²⁶Al in the d5/2–s1/2 shell model with a contact force, spin 2

²⁶Al is modelled as five protons and five neutrons outside an inert ¹⁶O core, in the finite basis of the orbits 0d5/2 and 1s1/2 at ε = 0 and 0.9 MeV. They interact only through the contact force −C b³ δ(r₁ − r₂), for oscillator orbitals of length b, with C = 60 MeV. Bound E, the lowest of the 66 levels with spin I = 2.

Bounds are rounded outwards (lower ones down, upper ones up). Gaps come from the printed numbers.

Diagonal elements of the interaction V, in MeV:
d5/2–d5/2, J = 0…5: −3.00, −1.63, −0.69, −0.91, −0.29, −1.43
d5/2–s1/2, J = 2, 3: −0.48, −1.19 (T = 0) and −0.71, 0 (T = 1)
s1/2–s1/2, J = 0, 1: −2.44, −2.44
Between J = 0 pairs in d5/2, s1/2, V ≈ [−3.00, −1.03; −1.03, −2.44].

Average over all determinants of protons (d5/2)⁵, neutrons (d5/2)⁵. Pair counts times means of the unrounded V, isospin 0 then 1, are (175/12)·(−1.286) + (365/12)·(−0.600) for d5/2–d5/2. With Σε = 0, this centroid, taken without regard to spin, is −37.00.

H is the sum over 45 pairs of V + (ε₁ + ε₂)/9, whose lowest eigenvalues, with their (J, T), are at least −3.720 (0, 1), −2.703 (1, 0), −1.708 (3, 0), −1.522 (0, 1) and −1.429 (5, 0). So E ≥ 45·(−3.720) ≥ −167.40. By Yang's bound one pair state holds at most 10·8/(2·16) = 5/2 pairs, so filling the multiplets gives E ≥ (15/2)·(−3.720) + (15/2)·(−2.703) + (35/2)·(−1.708) + (15/2)·(−1.522) + 5·(−1.429) ≥ −96.63.

Minimizing ⟨H⟩ over two-body density matrices that obey necessary conditions gives a lower bound. Coupled to good angular momentum, the matrix has 16 entries, with ⟨I²⟩ = 6 (which fixes the spin only on average). D, Q and G require ⟨O†O⟩ ≥ 0 for O = aa, a†a† and a†a, and T1 and T2 require ⟨O†O + OO†⟩ ≥ 0 for a†a†a† and a†a†a, in blocks labelled by the rank and isospin of O. Where a row's optimum clearly violates a block not yet imposed, one is named.
conditions | blocks, largest size | E ≥ | gap | violated eigenvalue | time
D | 8, 2 | −128.25 | 4225% | G(1, 0): −9.0 | 10 ms
DQ | 16, 2 | −64.26 | 1192% | G(1, 0): −2.0 | 20 ms
DG | 20, 3 | −47.80 | 412% | Q(3, 0): −0.25 | 30 ms
DQG | 28, 3 | −45.60 | 308% | T2(3/2, 1/2): −0.16 | 30 ms
+T1 | 40, 6 | −45.52 | 304% | T2(3/2, 1/2): −0.13 | 60 ms
+T2 | 55, 18 | −42.85 | 177% | – | 0.1 s
From above, diagonalization (324 states, 30 ms) gives −39.11. So −42.85 ≤ E ≤ −39.11 MeV, with the lower bound from the +T2 row, whose own certificate isn't printed. Gaps to that upper bound are shares of 2.11 MeV, the trial state's gain below the centroid.

In the trial state, the DQG certificate's squares make up its gap of 6.49 MeV (G 94%, Q 6%). Of its 12 G blocks, these matter most. Listed, from unrounded values, are the lowest eigenvalue at the DQ optimum, the MeV lost if the block is dropped, its squares' value in the trial state, and the main transitions in its leading square.
block | eigenvalue | loss | value | transitions
(0, 1) | −0.24 | 6.1 | 1.64 | 80% d5/2→d5/2, 20% s1/2→s1/2
(3, 0) | −1.02 | 1.5 | 0.89 | 84% d5/2→d5/2, 9% s1/2→d5/2, 7% d5/2→s1/2
(2, 0) | −1.02 | 1.4 | 0.81 | 53% s1/2→d5/2, 47% d5/2→s1/2
(1, 0) | −2.00 | 1.1 | 0.20 | 97% s1/2→s1/2
(1, 1) | −0.54 | 1.0 | 1.38 | 62% s1/2→s1/2, 38% d5/2→d5/2
(3, 1) | −0.07 | 0.21 | 0.87 | 54% d5/2→d5/2, 25% s1/2→d5/2, 21% d5/2→s1/2
(5, 0) | −0.49 | 0.090 | 0.31 | 100% d5/2→d5/2

The orbits' occupations (uncertified), and the number of pairs in the fullest J = 0 isotriplet:
optimum | d5/2 | s1/2 | pairs
DQ | 8.00 | 2.00 | 10.46
DQG | 7.64 | 2.36 | 3.50
+T1 | 7.51 | 2.49 | 3.69
+T2 | 7.91 | 2.09 | 3.13
diagonalization | 6.99 | 3.01 | 2.37

The lowest level of each of these spins, with the same H, has these two lower bounds and upper bound:
I | DQG | +T2 | E ≤
0 | −45.99 | −43.28 | −41.15
1 | −45.86 | −43.21 | −39.23
2 | −45.60 | −42.85 | −39.11
3 | −45.18 | −42.26 | −39.08
4 | −44.58 | −41.44 | −38.18
5 | −43.79 | −40.39 | −38.89
6 | −42.82 | −39.11 | −36.22
These figures can't order I = 1, 2, 3 or 4 against I = 0. Above the I = 0 level, I = 5 lies at 0.76 to 4.39 and I = 6 lies at 2.04 to 7.06 MeV. A mixture of the I = 0 and 5 trial states has the same ⟨I²⟩ as I = 2 and an energy of at most −40.69, so no further positivity condition could lift that spin's bound above that energy.